Local energies of the spin-1 XX trimerized chain with biquadratic exchange

Each cell n ∈ ℤ has spins aₙ, bₙ and cₙ of length 1 (ħ = 1), and

H = Σₙ [aˣₙbˣₙ + aʸₙbʸₙ + bˣₙcˣₙ + bʸₙcʸₙ + 0.5 (cˣₙaˣₙ₊₁ + cʸₙaʸₙ₊₁) − 0.5 [(aₙ·bₙ)² + (bₙ·cₙ)²]].

Bound the ground-state energy per cell, e, by Barta's inequality with Jastrow functions.

Bounds are rounded outwards (lower ones down, upper ones and ⟨H⟩ up). Gaps come from the printed bounds.

Turning a₁, c₁, b₂, a₃, c₃, b₄, … by π about z leaves no positive off-diagonal element. The ground state is then nonnegative, so for any ψ > 0, e is an average of the local energy Hψ/ψ per cell over configurations, and at least its minimum. For spins of length s and z component m, put ψ = φ Π √binomial(2s, s + m). A step from m to m ± 1 then contributes s ∓ m in place of a square root. A pattern lists the sites in the order a₁, b₁, c₁, a₂, … and repeats. In patterns, +, 0 and − are m = 1, 0 and −1.

For φ = 1 the local energy is −1 on +++, −2.5 on ++0, −6 on ++−, −3 on +0+, −9 on +−+, −6.5 on +−0 and −10 on +−+−+−, and a search of all patterns finds nothing lower than −10.

For φ = Πₙ u^((aᶻₙ)² + (bᶻₙ)² + (cᶻₙ)²), lowering aᶻₙ and raising bᶻₙ multiplies φ by u^(−2aᶻₙ + 2bᶻₙ + 2); lowering bᶻₙ and raising cᶻₙ, by u^(−2bᶻₙ + 2cᶻₙ + 2); lowering cᶻₙ and raising aᶻₙ₊₁, by u^(−2cᶻₙ + 2aᶻₙ₊₁ + 2); lowering aᶻₙ twice and raising bᶻₙ twice, by 1; lowering bᶻₙ twice and raising cᶻₙ twice, by 1 (with the values before the move).

pattern | local energy | at u = 5/4
+++ | −1 | −1.0000
++0 | −2.5 | −2.5000
++− | −2 − 4u⁻² | −4.5600
+0+ | −3 | −3.0000
+−+ | −3 − 6u⁻² | −6.8400
000 | −2 − 3.5u² | −7.4688
+−+−+− | −3 − 7u⁻² | −7.4800

Each piece of the local energy depends on at most two consecutive spins, so a configuration is a path through overlapping words, and the lowest is a cycle. The table shows a few, including the lowest from a search of them all, the pattern +−+−+−, so e ≥ −7.48.

For φ = Πₙ u^((aᶻₙ)² + (cᶻₙ)²) v^(aᶻₙbᶻₙ + bᶻₙcᶻₙ) w^((bᶻₙ)²) t^(cᶻₙaᶻₙ₊₁), lowering aᶻₙ and raising bᶻₙ multiplies φ by u^(−2aᶻₙ + 1) v^(aᶻₙ − bᶻₙ + cᶻₙ − 1) w^(2bᶻₙ + 1) t^(−cᶻₙ₋₁); lowering bᶻₙ and raising cᶻₙ, by u^(2cᶻₙ + 1) v^(−aᶻₙ + bᶻₙ − cᶻₙ − 1) w^(−2bᶻₙ + 1) t^(aᶻₙ₊₁); lowering cᶻₙ and raising aᶻₙ₊₁, by u^(−2cᶻₙ + 2aᶻₙ₊₁ + 2) v^(−bᶻₙ + bᶻₙ₊₁) t^(cᶻₙ − aᶻₙ₊₁ − 1); lowering aᶻₙ twice and raising bᶻₙ twice, by v^(2cᶻₙ) t^(−2cᶻₙ₋₁); lowering bᶻₙ twice and raising cᶻₙ twice, by v^(−2aᶻₙ) t^(2aᶻₙ₊₁).

pattern | local energy | at u = 12/11, v = 19/25, w = 22/25, t = 20/21
+++ | −1 | −1.0000
++0 | −1.5 − uv⁻¹w⁻¹t | −3.0535
++− | −1.5 − u⁻²t − 3u⁻¹w⁻¹t − 0.5v⁻²t² | −6.0616
+0+ | −1 − 2u⁻¹vwt⁻¹ | −2.2874
+−+ | −2 − 6u⁻¹v²w⁻¹t⁻¹ − v²t⁻² | −6.4273
000 | −2 − 3uv⁻¹w − 0.5u²t⁻¹ | −6.4143
+−+−+− | −2 − u⁻²v²t − 6u⁻¹v²w⁻¹t − v²t² | −6.4242
++−−++−−++−− | −1.5 − 0.5(u⁻²v⁻²t + v⁻²t⁻²) − 3u⁻¹w⁻¹t⁻¹ | −6.4284

With words of four spins, the search finds no cycle below the pattern ++−−++−−++−−, so e ≥ −6.4284.

A matrix-product state of bond dimension 32 gives e ≤ −5.479. Each row below optimizes one factor for every product of z components of its type and of even degree. Distances count places in the order above. The factors printed above were simplified, so a row of the same type can do better. A gap is the distance to −5.479 as a fraction of that bound's depth below the infinite-temperature energy of −4/3.

products | factors | e ≥ | gap | some lowest patterns | ⟨H⟩ in ψ | time
one site | 3 | −7.475 | 48% | 000, +−+−+− | −4.378 | 0.01 s
pairs, distance ≤ 1 | 6 | −6.421 | 23% | +−+, 000, −+− | −4.905 | 0.02 s
pairs, distance ≤ 2 | 9 | −6.420 | 23% | 000, ++−−−+, +−+−+− | −4.692 | 0.03 s
pairs, distance ≤ 3 | 12 | −6.338 | 21% | 000, +++−−−, ++−+−− | −5.099 | 0.2 s
degree ≤ 4, distance ≤ 1 | 9 | −5.750 | 6.5% | +−0, 000, 0−+ | −5.089 | 0.04 s
degree ≤ 4, distance ≤ 2 | 24 | −5.657 | 4.3% | 000, ++−−−+, +−+−+− | −5.321 | 0.2 s

So local energies and that state give −5.657 ≤ e ≤ −5.479. The lower bound comes from the optimized factors of the row “degree ≤ 4, distance ≤ 2”, by a separate certificate that is not printed. For comparison, locally translation-invariant density matrices on six spins give e ≥ −5.550 (1 s), a gap of 0.071, which is 2.5 times narrower than the 0.178 of local energies. Altogether, with those density matrices, −5.550 ≤ e ≤ −5.479.